Sums of squares for a spin-½ chain of period two with XXX, XZZ, ZZZ and ZZ terms

Each cell n ∈ ℤ has two spins ½, with Pauli matrices (Xₙ, Yₙ, Zₙ) and (X′ₙ, Y′ₙ, Z′ₙ), and

H = Σₙ [−XₙX′ₙXₙ₊₁ + 0.5 XₙZ′ₙZₙ₊₁ + 0.75 ZₙZ′ₙZₙ₊₁ + 2 Z′ₙZₙ₊₁].

Bound the ground-state energy per cell, e, by writing H as a constant plus squares.

Bounds are rounded outwards (lower ones down, upper ones up), but values after ≈ are rounded to the nearest. Gaps come from the printed numbers.

Term by term, e ≥ −4.25. Anticommuting terms do better, with a term shared among its translates where that helps: (2Z′₁Z₂ − X₂X′₂X₃)² = 5 and (0.25X₁Z′₁Z₂ + 0.75Z₁Z′₁Z₂ + 0.25X₂Z′₂Z₃)² = 0.6875, so e ≥ −√5 − √0.6875 ≥ −3.066.

A square A†A has a nonnegative mean, and a Pauli string's lies in [−1, 1]. Write ≃ for equality once summed over translates.
A = 12 + 8Z′₁Z₂ + 2X₂Z′₂ + 3Z₁Z′₁Z₂ − 4X₂X′₂X₃ has A†A = 237 + 48Z₁ + 192Z′₁Z₂ + 48X₂Z′₂ + 72Z₁Z′₁Z₂ − 96X₂X′₂X₃ ≃ 237 + 48Z₁ + 48X₁Z′₁ + 192Z′₁Z₂ − 96X₁X′₁X₂ + 72Z₁Z′₁Z₂.
B = 1 − Z₂ − X₁Z′₁ + X₁Z′₁Z₂ has B†B = 4 − 4Z₂ − 4X₁Z′₁ + 4X₁Z′₁Z₂ ≃ 4 − 4Z₁ − 4X₁Z′₁ + 4X₁Z′₁Z₂.
The summand of H is then ≃ (1/96) A†A + (1/8) B†B − 95/32, so e ≥ −95/32 ≈ −2.9688.

Matrix-product states of bond dimension χ give e ≤ −2.9126 (χ = 2), −2.91365 (χ = 4) and −2.91366 (χ = 8 to 32). From its unrounded means, the best has ⟨A†A⟩ = 3.06 and ⟨B†B⟩ = 0.1853. With their weights these contribute 0.0319 + 0.0232 = 0.0551, which up to rounding is its excess over −95/32. The best product state found has −2.78499, which puts the correlation energy at about 0.12867. Gaps to −2.91366 below are fractions of that.

A semidefinite program finds the best squares built from all strings, of limited length, in a window of sites (ordered 1, 1′, 2, …), with leftover terms of H bounded by their size:

most factors | most sites spanned | window | strings | e ≥ | gap | time
1 | 1 | 4 | 13 | −4.25 | 10× | 0.01 s
1 | 1 | 12 | 37 | −4.25 | 10× | 0.02 s
2 | 2 | 4 | 40 | −3.318 | 314% | 0.02 s
2 | 2 | 10 | 112 | −2.994 | 62% | 0.5 s
2 | 3 | 6 | 100 | −2.9168 | 2.4% | 0.3 s
3 | 3 | 4 | 112 | −3.218 | 237% | 0.1 s
3 | 3 | 6 | 208 | −2.91442 | 0.59% | 3 s
2 | 3 | 10 | 184 | −2.9164 | 2.1% | 5 s

So −2.91442 ≤ e ≤ −2.91366. The lower bound comes from the row (3, 3, 6), by a separate certificate that is not printed. The row (2, 3, 6) falls from −2.9168 to −2.933 when the squares may not use Z′ₙYₙ₊₁ anywhere, −2.932 without Xₙ, −2.928 without X′ₙXₙ₊₁, −2.9212 without Z′ₙXₙ₊₁, −2.9203 without Y′ₙXₙ₊₁, −2.9184 without Y′ₙZₙ₊₁, −2.9182 without ZₙX′ₙ and −2.9177 without X′ₙZₙ₊₁. Other strings, which it uses no more than these, were not tested.

uncertified mean | best row's optimum | trial state
XₙX′ₙXₙ₊₁ | 0.262 | 0.259
XₙZ′ₙZₙ₊₁ | −0.177 | −0.177
ZₙZ′ₙZₙ₊₁ | −0.874 | −0.873
Z′ₙZₙ₊₁ | −0.955 | −0.956
Zₙ | 0.910 | 0.911
XₙZ′ₙ | −0.134 | −0.135